Bound states of a waveguide link with two leads

· · · · · · · A ·
· B · ↑ · · C D ·
· E F G H I J K L
← M · · N O P Q ·

A to Q are unit squares. Each arrow continues its row or column to infinity. With hard walls, bound the eigenvalues λₙ of −∇² below the continuum.

Bounds are rounded outwards (lower ones down, upper ones up). Gaps and binding energies come from the printed numbers.

The leads are 1 wide, so the continuum's edge is π² = 9.869604. Hersch's method gives each shared border its own number p, and adds p∫ψ² over that border to the energy on one side and −p∫ψ² on the other, which changes nothing in total. Each piece then separates into intervals with these Robin coefficients at their ends (∞ at walls), and λ₁ is at least the lowest piece's level. The table gives each interval's two coefficients and its ground state, with rounded constants and coordinates measured within the piece, and adds up the exact levels, each rounded down.

piece | x ends: ground state | y ends: ground state | level ≥
A | (∞, ∞): sin(πx) | (−2.78, ∞): sinh(2.76(1−y)) | 9.86 − 7.61 = 2.25
B | (∞, ∞): sin(πx) | (−2.78, ∞): sinh(2.76(1−y)) | 9.86 − 7.61 = 2.25
C | (∞, 0.02): sin(1.58x) | (−1.08, ∞): sinh(0.494(1−y)) | 2.50 − 0.25 = 2.25
D | (−0.02, ∞): sin(1.56(1−x)) | (−0.81, 2.78): sinh(0.413(1−y) + 0.15) | 2.42 − 0.18 = 2.24
E | (∞, −1.33): sinh(1.03x) | (1.98, 2.78): sin(1.82(1−y) + 0.58) | −1.06 + 3.30 = 2.24
F | (1.33, −2.75): cosh(2.76x + 0.53) | (∞, ∞): sin(πy) | −7.61 + 9.86 = 2.25
G | (2.75, −1.91): sinh(1.89x + 0.85) | (∞, 2.76): sin(2.42y) | −3.59 + 5.86 = 2.27
H | (1.91, −0.9): sinh(0.731x + 0.40) | (0.17, ∞): sin(1.67(1−y)) | −0.54 + 2.79 = 2.25
I | (0.9, −0.83): sinh(0.814x + 1.5) | (0.24, ∞): sin(1.71(1−y)) | −0.67 + 2.92 = 2.25
J | (0.83, 0.32): cos(1.00x − 0.69) | (0.4, 1.08): cos(1.11y − 0.34) | 1.00 + 1.24 = 2.24
K | (−0.32, 2.78): sin(0.916(1−x) + 0.32) | (0.79, 0.81): cos(1.19y − 0.59) | 0.83 + 1.40 = 2.23
L | (−2.78, ∞): sinh(2.76(1−x)) | (∞, ∞): sin(πy) | −7.61 + 9.86 = 2.25
M | (2.76, ∞): sin(2.42(1−x)) | (∞, −1.98): sinh(1.89y) | 5.86 − 3.58 = 2.28
N | (∞, −0.95): sin(0.385x) | (∞, −0.17): sin(1.45y) | 0.14 + 2.11 = 2.25
O | (0.95, −0.31): sin(0.533x + 0.51) | (∞, −0.24): sin(1.40y) | 0.28 + 1.96 = 2.24
P | (0.31, 0.38): cos(0.807x − 0.37) | (∞, −0.4): sin(1.26y) | 0.65 + 1.59 = 2.24
Q | (−0.38, ∞): sin(1.28(1−x)) | (∞, −0.79): sin(0.777y) | 1.64 + 0.60 = 2.24

The leads at G and M, with p = −2.76, have π² − 2.76² ≥ 2.25. So λ₁ ≥ 2.23.

Cutting off a lead 1.5 widths down with a Robin wall of coefficient κ leaves a tail that costs at least its threshold minus κ². So λₙ is at least the smaller of that and the cut region's n-th level, which finite elements bound by Lehmann–Goerisch. The same functions, with tails that decay at the rate κ, give upper bounds. Binding is the edge minus the upper bound.

n | κ | lower | upper | binding/edge | gap/binding
1 | 2.73 | 2.41273 | 2.41275 | 75.6% | 0.00027%
2 | 2.425 | 3.98486 | 3.98489 | 59.6% | 0.00051%
3 | 1.976 | 5.96410 | 5.96417 | 39.6% | 0.0018%
4 | 1.667 | 7.08716 | 7.08724 | 28.2% | 0.0029%
5 | 1.502 | 7.61037 | 7.61054 | 22.9% | 0.0075%
6 | 1.289 | 8.20524 | 8.20548 | 16.9% | 0.014%
7 | 0.4476 | 9.66904 | 9.66916 | 2.03% | 0.060%

Neumann cuts at the arrows' tails leave level 8 at or above 10.10, so exactly seven levels lie below the edge. The maps give the trial probabilities in percent (uncertified), with the sign of ψ, or ± where both signs matter.

n = 1, with under 1% in the leads:
 ·  ·  ·  ·  ·  · <1  ·
<1  ·  ·  ·  ·  5  5  ·
<1 <1 <1  2 10 31 17 <1
<1  ·  ·  1  8 15  6  ·

n = 2, with under 1% in the leads:
  ·   ·   ·   ·   ·   ·  <1   ·
 <1   ·   ·   ·   ·  −4  −6   ·
 <1  <1  +1 +14 +19  ±6 −14  −1
 <1   ·   · +11 +20  ±2  −2   ·

n = 3, with under 1% in the leads:
  ·   ·   ·   ·   ·   ·  +1   ·
 <1   ·   ·   ·   · +11 +20   ·
 <1  <1  +2 +11  ±3  ±9  ±7  <1
 <1   ·   ·  +7  ±3 −20  −6   ·

n = 4, with 2% in the leads:
  ·   ·   ·   ·   ·   ·  <1   ·
 <1   ·   ·   ·   ·  −8  −4   ·
 +1  +2 +10 +11  −6 ±11 +16  +2
 <1   ·   ·  +4  ±3  ±4 +16   ·

n = 5, with 5% in the leads:
  ·   ·   ·   ·   ·   ·  <1   ·
 +5   ·   ·   ·   ·  +1  <1   ·
+45 +14  +6  ±1  ±1  +2  −2  <1
+16   ·   ·  −1  <1  <1  −1   ·

n = 6, with 15% in the leads:
  ·   ·   ·   ·   ·   ·  <1   ·
 −1   ·   ·   ·   ·  +1  −1   ·
−10  ±4 +38  ±5  ±1  +5  −5  −1
 −6   ·   ·  −2  −3  +1  −1   ·

n = 7, with 6% in the leads:
  ·   ·   ·   ·   ·   ·  −5   ·
 <1   ·   ·   ·   ·  ±3 −18   ·
 <1  −1  −3  +8  ±3 +20  ±4  −1
 +1   ·   ·  ±2 −17  −8  <1   ·